Ground state of 6 logarithmic charges on the interval (−1, 2) beside 3 fixed charges

6 classical unit charges move on the interval (−1, 2), with the pair energy −ln|x − x′|. Each also has the energy U(x) = −(3/2) ln|x + 1| − 5 ln|x| − 2 ln|x − 2|, from a charge 3/2 fixed at −1, a charge 5 fixed at 0 and a charge 2 fixed at 2. Find the lowest energy E₀, and how many charges lie on each side of 0.

Bounds, including the cost of any other n, are rounded outwards (lower ones down, upper ones up). Gaps come from the printed bounds.

With the order fixed, and the number n of charges left of 0, every term is convex, so the energy lies above its tangent plane and a stationary point is that sector's minimum. Following Stieltjes, let y = Π(x − x_i). The force on x_i from the other mobile charges is y″/(2y′), and must equal U′ = −(3/2)/(x + 1) − 5/x − 2/(x − 2). So (x³ − x² − 2x)y″ + (17x² − 12x − 20)y′ vanishes at all 6 zeros of y, and is a multiple of y. The leading power fixes the factor as 132x + λ, with λ still free.

Moving 132xy to the left leaves a tridiagonal eigenvalue problem for λ:
1 ↦ −132x
x ↦ −115x² − 12x − 20
x² ↦ −96x³ − 26x² − 44x
x³ ↦ −75x⁴ − 42x³ − 72x²
x⁴ ↦ −52x⁵ − 60x⁴ − 104x³
x⁵ ↦ −27x⁶ − 80x⁵ − 140x⁴
x⁶ ↦ −102x⁶ − 180x⁵
The leading minors of λ minus this matrix, by the three-term recursion, are
λ
λ² + 12λ − 2640
λ³ + 38λ² − 7388λ − 68640
λ⁴ + 80λ³ − 12704λ² − 461880λ + 15364800
λ⁵ + 140λ⁴ − 15704λ³ − 1520520λ² + 45278400λ + 1457280000
λ⁶ + 220λ⁵ − 11784λ⁴ − 3359240λ³ + 16121920λ² + 8442038400λ + 4726656000
λ⁷ + 322λ⁶ + 5796λ⁵ − 5241608λ⁴ − 250199120λ³ + 17476201440λ² + 645761548800λ − 6600261888000

The last has 7 real roots. Each gives a y with a different n, as isolating its zeros in interval arithmetic shows, so every sector is covered. Σx and E use the unrounded zeros.
λ | Σx | zeros | n | E, at least
−209.552 | −3.983 | −0.95, −0.869, −0.759, −0.624, −0.472, −0.309 | 6 | 35.7555
−150.111 | −1.782 | −0.942, −0.846, −0.716, −0.556, −0.374, 1.652 | 5 | 19.5847
−94.419 | 0.281 | −0.93, −0.815, −0.656, −0.458, 1.393, 1.746 | 4 | 8.1150
−41.844 | 2.228 | −0.913, −0.769, −0.563, 1.153, 1.524, 1.795 | 3 | 0.9845
8.533 | 4.094 | −0.886, −0.69, 0.939, 1.305, 1.6, 1.826 | 2 | −1.994846
57.894 | 5.922 | −0.835, 0.756, 1.099, 1.4, 1.653, 1.848 | 1 | −0.8479
107.499 | 7.759 | 0.606, 0.917, 1.208, 1.47, 1.692, 1.866 | 0 | 4.6151
Each sector attains its E, so −1.994846 ≤ E₀ ≤ −1.994845, with n = 2. Any other n costs at least 1.1 more. For n = 2, y ≈ x⁶ − 4.094x⁵ + 3.508x⁴ + 4.436x³ − 6.136x² − 0.9347x + 2.191.

Cluster bounds, for comparison. Averaging over all subsets of m charges, E is 30/(m(m − 1)) times the mean energy of a subset in the weaker field tU, with t = (m − 1)/5. The same equation gives a subset's minimum. The last column is the gap per pair, relative to the unit coupling.
m | t | best positions | minimum | factor | lower bound | gap
2 | 1/5 | −0.829, 1.645 | −0.97973 | 15 | −14.696 | 85%
3 | 2/5 | −0.832, 1.14, 1.761 | −1.74407 | 5 | −8.721 | 45%
4 | 3/5 | −0.834, 0.934, 1.44, 1.807 | −2.02866 | 5/2 | −5.072 | 21%
5 | 4/5 | −0.889, −0.665, 1.066, 1.492, 1.801 | −1.76471 | 3/2 | −2.648 | 4.4%